Magnetization curves of an Ising model on the centred rectangular lattice, with J₁, J₂, J₃, J₅ and J₆

The infinite centred rectangular lattice consists of the integer points (x, y) with x + y even, with metric R² = x² + 2y². Each site has a spin σ = ±1, and H = Σ J σᵢσⱼ, counting each pair once, with couplings labelled by symmetry class.

class | R² | example | pairs per site
1 | 3 | (0,0) to (1,1) | 2
2 | 4 | (0,0) to (2,0) | 1
3 | 8 | (0,0) to (0,2) | 1
5 | 12 | (0,0) to (2,2) | 2
6 | 16 | (0,0) to (4,0) | 1

Bound the least energy per site E₀ at each magnetization M from 0 to 1, for (J₁, J₂, J₃, J₅, J₆) = (5, 2, 5, 1, 3), (10, 6, 6, 5, 11), (4, 3, −1, 1, −1), (10, 4, 5, 4, 4), (3, 2, 2, 2, −1), (20, 15, 1, 4, −1), (4, 1, 2, 1, 1) and (8, 2, 4, 3, 1).

With spatial averages M = ⟨σ⟩ and C = ⟨σᵢσⱼ⟩, the energy per site is E = 2J₁C₁ + J₂C₂ + J₃C₃ + 2J₅C₅ + J₆C₆. An inequality that holds in every state of a small cluster can be averaged over all the cluster's symmetry images. That makes it a linear constraint on these moments in any configuration, periodic or not. Below, a, b, c, … are the values on a cluster's sites, in order, and brackets give the classes of their pairs. Coexisting domains of two structures attain the chord between their points (M, E). Kanamori's method proves a chord to be E₀ by writing E minus the chord as a sum of nonnegative terms.

For (5, 2, 5, 1, 3), E = 10C₁ + 2C₂ + 5C₃ + 2C₅ + 3C₆. A search of periodic cells suggests these structures, with moments (M, C₁, C₂, C₃, C₅, C₆):
I: σ = −1 only where 3x − y ≡ 0, 2 mod 8 (4-site cell); (0, −1/2, 0, 0, 0, −1); E = −8
II: σ = −1 only where 2x + y ≡ 0, 1 mod 5 (5-site cell); (1/5, −1/5, 1/5, −3/5, −1/5, −3/5); E = −34/5
III: σ = −1 only where x + 2y ≡ 0, 2 mod 7 (7-site cell); (3/7, −1/7, 3/7, −1/7, 1/7, −1/7); E = −10/7
IV: σ = −1 only where 2x + y ≡ 0 mod 5 (5-site cell); (3/5, 1/5, 1/5, 1/5, 1/5, 1/5); E = 22/5
V: σ = +1 everywhere; (1, 1, 1, 1, 1, 1); E = 22

On the pair a (0,0), b (4,0) [in class 6], L₁ = ⟨(1−a)(1−b)⟩ = 1 − 2M + C₆ ≥ 0.
On the triangle a (0,0), b (1,1), c (0,2) [ab, bc in class 1; ac in 3], ⟨(a+b+c)²⟩ = 3 + 4C₁ + 2C₃ ≥ 1, as the sum is odd, so L₂ = 1 + 2C₁ + C₃ ≥ 0.
On a (0,0), b (2,0), c (1,1), d (0,2), e (2,2) [ac, bc, cd, ce in 1; ab, de in 2; ad, be in 3; ae, bd in 5], ⟨(a+b+c+d+e)²⟩ = 5 + 8C₁ + 4C₂ + 4C₃ + 4C₅ ≥ 1, so L₃ = 1 + 2C₁ + C₂ + C₃ + C₅ ≥ 0.
Chord I–II is exact, as E − (6M − 8) = 3L₁ + 3L₂ + 2L₃ ≥ 0.
On (0,0), (0,2) [in class 3], L₄ = ⟨(1−a)(1−b)⟩ = 1 − 2M + C₃ ≥ 0.
On (−2,0), (0,0), (2,0) [ab, bc in 2; ac in 6], (a−b+c)² ≥ 1 gives L₅ = 1 − 2C₂ + C₆ ≥ 0.
On the rhombus a (1,−1), b (0,0), c (2,0), d (1,1) [ab, ac, bd, cd in 1; bc in 2; ad in 3], ⟨(a+b+c+d−1)²⟩ = 5 − 8M + 8C₁ + 2C₂ + 2C₃ ≥ 1, so L₆ = 2 − 4M + 4C₁ + C₂ + C₃ ≥ 0.
On the sites of L₃, ⟨(a+b+c+d+e−2)²⟩ = 9 − 20M + 8C₁ + 4C₂ + 4C₃ + 4C₅ ≥ 1, so L₇ = 2 − 5M + 2C₁ + C₂ + C₃ + C₅ ≥ 0.
Chord II–III is exact, as E − ((47/2)M − 23/2) = (9/4)L₁ + (3/2)L₄ + (3/4)L₅ + (3/2)L₆ + 2L₇ ≥ 0.
On (0,0), (1,1) [in class 1], L₈ = ⟨(1−a)(1−b)⟩ = 1 − 2M + C₁ ≥ 0.
Chord III–IV is exact, as E − (34M − 16) = 3L₁ + 3L₄ + 2L₇ + 6L₈ ≥ 0.
On (0,0), (2,2) [in class 5], L₉ = ⟨(1−a)(1−b)⟩ = 1 − 2M + C₅ ≥ 0.
On (0,0), (2,0) [in class 2], L₁₀ = ⟨(1−a)(1−b)⟩ = 1 − 2M + C₂ ≥ 0.
Chord IV–V is exact, as E − (44M − 22) = 3L₁ + 5L₄ + 10L₈ + 2L₉ + 2L₁₀ ≥ 0.

So in a field, with energy E − hM, M = 0 for 0 < h < 6, M = 1/5 for 6 < h < 47/2, M = 3/7 for 47/2 < h < 34, M = 3/5 for 34 < h < 44 and M = 1 for h > 44. A linear program at fixed M also bounds E₀, starting from the range that the one-site moment leaves each term alone (Fréchet's inequalities). The table gives its bound at the M of I, II, III and IV as larger clusters are admitted, and the worst gap there, relative to the 8 by which I beats a random arrangement with the same M, which has E = 0.

M | 0 | 1/5 | 3/7 | 3/5 | gap
each term alone (Fréchet) | −22 | −66/5 | −22/7 | 22/5 | 175%
plus L on ≤ 3 sites | −12 | −46/5 | −22/7 | 22/5 | 50%
plus L on ≤ 4 sites | −12 | −38/5 | −2 | 22/5 | 50%
plus L on ≤ 5 sites | −8 | −34/5 | −10/7 | 22/5 | 0

For (10, 6, 6, 5, 11), E = 20C₁ + 6C₂ + 6C₃ + 10C₅ + 11C₆. The candidates are:
I: M = 0, E = −21
II: M = 1/5, E = −15
VI: σ = −1 only where x ≡ 0 mod 3 (3-site cell); (1/3, −1/3, −1/3, 1, −1/3, −1/3); E = −29/3
IV: M = 3/5, E = 53/5
V: M = 1, E = 53

On (−2,0), (2,0), (0,2) [ac, bc in 5; ab in 6], (a+b+c)² ≥ 1 gives L₁₁ = 1 + 2C₅ + C₆ ≥ 0.
Chord I–II is exact, as E − (30M − 21) = 7L₁ + 2L₃ + 4L₆ + 4L₁₁ ≥ 0.
Chord II–VI is exact, as E − (40M − 23) = 7L₁ + 4L₆ + 2L₇ + 4L₁₁ ≥ 0.
Chord VI–IV is exact, as E − (76M − 35) = 11L₁ + 6L₇ + 8L₈ + 4L₉ ≥ 0.
Chord IV–V is exact, as E − (106M − 53) = 11L₁ + 6L₄ + 20L₈ + 10L₉ + 6L₁₀ ≥ 0.
So M = 0 for 0 < h < 30, M = 1/5 for 30 < h < 40, M = 1/3 for 40 < h < 76, M = 3/5 for 76 < h < 106 and M = 1 for h > 106. At M = 0 the linear program's bound, with Fréchet's inequalities always kept, drops from −21 to −23 without L₃, −25 without L₆ and −25 without L₁₁. No other single L matters there.

For (4, 3, −1, 1, −1), E = 8C₁ + 3C₂ − C₃ + 2C₅ − C₆. The candidates are:
VII: σ = −1 only where x ≡ 0, 1 mod 4 (4-site cell); (0, 0, −1, 1, −1, 1); E = −7
VI: M = 1/3, E = −5
VIII: σ = −1 only where x ≡ 0 mod 4 (4-site cell); (1/2, 0, 0, 1, 0, 1); E = −2
V: M = 1, E = 11

On (0,0), (2,0), (0,2) [ab in 2; ac in 3; bc in 5], (a+b−c)² ≥ 1 gives L₁₂ = 1 + C₂ − C₃ − C₅ ≥ 0.
On (0,0), (1,1), (2,2) [ab, bc in 1; ac in 5], (a+b+c)² ≥ 1 gives L₁₃ = 1 + 2C₁ + C₅ ≥ 0.
On a (1,−1), b (0,0), c (2,0), d (−1,1), e (3,1), add these lines, whose means follow the arrows:
  −(d + e) − 2(a + b + c) → −8M
  2(ab + ac + bd + ce) → 8C₁
  2bc → 2C₂
  ad + ae → 2C₅
  −2de → −2C₆
Over 2⁵ states the least sum is −6, so L₁₄ = 3 − 4M + 4C₁ + C₂ + C₅ − C₆ ≥ 0.
Chord VII–VI is exact, as E − (6M − 7) = L₁₀ + L₁₂ + 2L₁₃ + L₁₄ ≥ 0.
Chord VI–VIII is exact, as E − (18M − 11) = 4L₈ + L₉ + 2L₁₀ + L₁₄ + (1 − C₃) ≥ 0.
Chord VIII–V is exact, as E − (26M − 15) = 8L₈ + 2L₉ + 3L₁₀ + (1 − C₃) + (1 − C₆) ≥ 0.
So M = 0 for 0 < h < 6, M = 1/3 for 6 < h < 18, M = 1/2 for 18 < h < 26 and M = 1 for h > 26. At M = 0 the linear program's bound drops from −7 to −8 without L₁₂ and −23/3 without L₁₃. No other single L matters there.

For (10, 4, 5, 4, 4), E = 20C₁ + 4C₂ + 5C₃ + 8C₅ + 4C₆. The candidates are:
I: M = 0, E = −14
II: M = 1/5, E = −51/5
VI: M = 1/3, E = −7
IX: σ = −1 only where 3x − y ≡ 0, 6 mod 16 (8-site cell); (1/2, 0, 1/2, 0, 0, 0); E = 2
IV: M = 3/5, E = 41/5
V: M = 1, E = 41

On the sites of L₃, ⟨(a+b+2c+d+e−1)²⟩ = 9 − 12M + 16C₁ + 4C₂ + 4C₃ + 4C₅ ≥ 1, so L₁₅ = 2 − 3M + 4C₁ + C₂ + C₃ + C₅ ≥ 0.
Chord I–II is exact, as E − (19M − 14) = (1/2)L₅ + 4L₆ + (7/2)L₁₁ + L₁₅ ≥ 0.
On a (0,0), b (2,0), c (1,1), d (3,1), e (0,2), f (4,2), add:
  −(a + c + d) − 2(b + f) − 3e → −10M
  2(bd + df) + ac + ce → 6C₁
  −cd → −C₂
  ae → C₃
  2(be + bf) → 4C₅
  2ef → 2C₆
  de − ad → 0, in a further class 4, with R² = 11
Over 2⁶ states the least sum is −6, so L₁₆ = 6 − 10M + 6C₁ − C₂ + C₃ + 4C₅ + 2C₆ ≥ 0.
Chord II–VI is exact, as E − (24M − 15) = (1/4)L₁ + 4L₆ + (1/2)L₇ + (11/4)L₁₁ + (1/2)L₁₆ ≥ 0.
On a (−2,0), b (0,0), c (2,0), d (0,2) [ab, bc in 2; bd in 3; ad, cd in 5; ac in 6], ⟨(a−b+c+d−1)²⟩ = 5 − 4M − 4C₂ − 2C₃ + 4C₅ + 2C₆ ≥ 1, so L₁₇ = 2 − 2M − 2C₂ − C₃ + 2C₅ + C₆ ≥ 0.
Chord VI–IX is exact, as E − (54M − 25) = 3L₁ + 6L₇ + 8L₈ + L₁₇ ≥ 0.
Chord IX–IV is exact, as E − (62M − 29) = 4L₁ + L₄ + 4L₇ + 12L₈ + 4L₉ ≥ 0.
Chord IV–V is exact, as E − (82M − 41) = 4L₁ + 5L₄ + 20L₈ + 8L₉ + 4L₁₀ ≥ 0.
So M = 0 for 0 < h < 19, M = 1/5 for 19 < h < 24, M = 1/3 for 24 < h < 54, M = 1/2 for 54 < h < 62, M = 3/5 for 62 < h < 82 and M = 1 for h > 82.

For (3, 2, 2, 2, −1), E = 6C₁ + 2C₂ + 2C₃ + 4C₅ − C₆. The candidates are:
VII: M = 0, E = −5
X: σ = −1 only where 7x − y ≡ 0, 2, 6, 10, 20, 24 mod 28 (14-site cell); (1/7, −1/7, 3/7, −3/7, −5/7, 1); E = −33/7
XI: σ = −1 only where y ≡ 0 mod 3 (3-site cell); (1/3, −1/3, 1, −1/3, −1/3, 1); E = −3
XII: σ = −1 only where 3x − y ≡ 0 mod 12 (6-site cell); (2/3, 1/3, 1/3, 1/3, 1/3, 1); E = 11/3
V: M = 1, E = 13

Chord VII–X is exact, as E − (2M − 5) = 2L₃ + L₉ + L₁₃ + (1 − C₆) ≥ 0.
On a (0,−2), b (−1,−1), c (−2,0), d (0,0), e (2,0), f (1,1), g (0,2), add:
  −(c + e) − 2(a + b + d + f + g) → −12M
  2(ab + bd + df + fg) → 8C₁
  cd + de → 2C₂
  2(ad + dg) → 4C₃
  2bf + ac + ae + cg + eg → 6C₅
Over 2⁷ states the least sum is −8, so L₁₈ = 4 − 6M + 4C₁ + C₂ + 2C₃ + 3C₅ ≥ 0.
On a (0,0), b (2,0), c (−1,1), d (1,1), e (3,1), f (0,2), g (2,2), add:
  −(c + e) − 2(a + b + d + f + g) → −12M
  2(ac + ad + bd + be + cf + df + dg + eg) → 16C₁
  2(ab + fg) + cd + de → 6C₂
  2(af + bg) → 4C₃
  2(ag + bf) → 4C₅
  −4ce → −4C₆
Over 2⁷ states the least sum is −10, so L₁₉ = 5 − 6M + 8C₁ + 3C₂ + 2C₃ + 2C₅ − 2C₆ ≥ 0.
Chord X–XI is exact, as E − (9M − 6) = (3/2)L₉ + (1/2)L₁₈ + (1/2)L₁₉ ≥ 0.
On the sites of L₁₉, add:
  −3(c + e) − 6(a + b + d + f + g) → −36M
  2(ac + ad + bd + be + cf + df + dg + eg) → 16C₁
  2(ab + fg) + cd + de → 6C₂
  2(af + bg) → 4C₃
  2(ag + bf) → 4C₅
  −2ce → −2C₆
Over 2⁷ states the least sum is −16, so L₂₀ = 8 − 18M + 8C₁ + 3C₂ + 2C₃ + 2C₅ − C₆ ≥ 0.
Chord XI–XII is exact, as E − (20M − 29/3) = (2/3)L₄ + (2/3)L₈ + (8/3)L₉ + (2/3)L₂₀ + (1/3)(1 − C₆) ≥ 0.
Chord XII–V is exact, as E − (28M − 15) = 2L₄ + 6L₈ + 4L₉ + 2L₁₀ + (1 − C₆) ≥ 0.
So M = 0 for 0 < h < 2, M = 1/7 for 2 < h < 9, M = 1/3 for 9 < h < 20, M = 2/3 for 20 < h < 28 and M = 1 for h > 28. At M = 0 the linear program's bound drops from −5 to −6 without L₃ and −17/3 without L₁₃. No other single L matters there.

For (20, 15, 1, 4, −1), E = 40C₁ + 15C₂ + C₃ + 8C₅ − C₆. The candidates are:
VII: M = 0, E = −23
VI: M = 1/3, E = −59/3
VIII: M = 1/2, E = 0
XII: M = 2/3, E = 61/3
V: M = 1, E = 63

On (0,0), (2,0), (1,1) [ac, bc in 1; ab in 2], (a+b+c)² ≥ 1 gives L₂₁ = 1 + 2C₁ + C₂ ≥ 0.
On a (−2,0), b (0,0), c (2,0), d (−1,1), e (1,1), f (0,2), add:
  −(a + b + c + d + e + f) → −6M
  2(ad + ce) + bd + be + df + ef → 8C₁
  ab + bc + de → 3C₂
  bf → C₃
  af + cf → 2C₅
  −ac → −C₆
Over 2⁶ states the least sum is −5, so L₂₂ = 5 − 6M + 8C₁ + 3C₂ + C₃ + 2C₅ − C₆ ≥ 0.
Chord VII–VI is exact, as E − (10M − 23) = 2L₉ + 4L₁₃ + 12L₂₁ + L₂₂ ≥ 0.
Chord VI–VIII is exact, as E − (118M − 59) = 32L₈ + 6L₉ + 12L₁₀ + L₂₀ + (1 − C₃) ≥ 0.
Chord VIII–XII is exact, as E − (122M − 61) = 36L₈ + 7L₉ + (27/2)L₁₀ + (1/2)L₂₀ + (1/2)(1 − C₆) ≥ 0.
Chord XII–V is exact, as E − (128M − 65) = L₄ + 40L₈ + 8L₉ + 15L₁₀ + (1 − C₆) ≥ 0.
So M = 0 for 0 < h < 10, M = 1/3 for 10 < h < 118, M = 1/2 for 118 < h < 122, M = 2/3 for 122 < h < 128 and M = 1 for h > 128.

For (4, 1, 2, 1, 1), E = 8C₁ + C₂ + 2C₃ + 2C₅ + C₆. The candidates are:
I: M = 0, E = −5
II: M = 1/5, E = −18/5
III: M = 3/7, E = −6/7
IX: M = 1/2, E = 1/2
IV: M = 3/5, E = 14/5
V: M = 1, E = 14

Chord I–II is exact, as E − (7M − 5) = (1/2)L₅ + L₆ + (1/2)L₁₁ + L₁₅ ≥ 0.
On a (−2,0), b (0,0), c (2,0), d (−1,1), e (1,1), f (−2,2), g (0,2), k (2,2), add:
  −2(a + b + c + d + e + f + g + k) → −16M
  ad + bd + be + ce + df + dg + eg + ek → 8C₁
  af + ck → 2C₃
  ag + bf + bk + cg → 4C₅
  ac + fk → 2C₆
Over 2⁸ states the least sum is −8, so L₂₃ = 4 − 8M + 4C₁ + C₃ + 2C₅ + C₆ ≥ 0.
Chord II–III is exact, as E − (12M − 6) = L₆ + L₂₃ ≥ 0.
Chord III–IX is exact, as E − (19M − 9) = (1/2)L₁ + (1/2)L₅ + 2L₇ + 4L₈ ≥ 0.
Chord IX–IV is exact, as E − (23M − 11) = L₁ + L₄ + L₇ + 6L₈ + L₉ ≥ 0.
Chord IV–V is exact, as E − (28M − 14) = L₁ + 2L₄ + 8L₈ + 2L₉ + L₁₀ ≥ 0.
So M = 0 for 0 < h < 7, M = 1/5 for 7 < h < 12, M = 3/7 for 12 < h < 19, M = 1/2 for 19 < h < 23, M = 3/5 for 23 < h < 28 and M = 1 for h > 28.

For (8, 2, 4, 3, 1), E = 16C₁ + 2C₂ + 4C₃ + 6C₅ + C₆. The candidates are:
I: M = 0, E = −9
XI: M = 1/3, E = −17/3
IX: M = 1/2, E = 1
IV: M = 3/5, E = 29/5
V: M = 1, E = 29

On a (1,−1), b (0,0), c (2,0), d (−1,1), e (1,1), f (3,1), g (0,2), k (2,2), l (1,3), add:
  −(a + b + c + d + f + g + k + l) − 2e → −10M
  2(be + ce + eg + ek) + ab + ac + bd + cf + dg + fk + gl + kl → 16C₁
  bc + de + ef + gk → 4C₂
  ae + bg + ck + el → 4C₃
  ad + af + bk + cg + dl + fl → 6C₅
Over 2⁹ states the least sum is −8, so L₂₄ = 4 − 5M + 8C₁ + 2C₂ + 2C₃ + 3C₅ ≥ 0.
Chord I–XI is exact, as E − (10M − 9) = L₅ + 2L₂₄ ≥ 0.
Chord XI–IX is exact, as E − (40M − 19) = L₅ + 4L₇ + 8L₈ + 2L₉ ≥ 0.
Chord IX–IV is exact, as E − (48M − 23) = L₁ + 2L₄ + 2L₇ + 12L₈ + 4L₉ ≥ 0.
Chord IV–V is exact, as E − (58M − 29) = L₁ + 4L₄ + 16L₈ + 6L₉ + 2L₁₀ ≥ 0.
So M = 0 for 0 < h < 10, M = 1/3 for 10 < h < 40, M = 1/2 for 40 < h < 48, M = 3/5 for 48 < h < 58 and M = 1 for h > 58.

The searches whose results were kept took 1 s.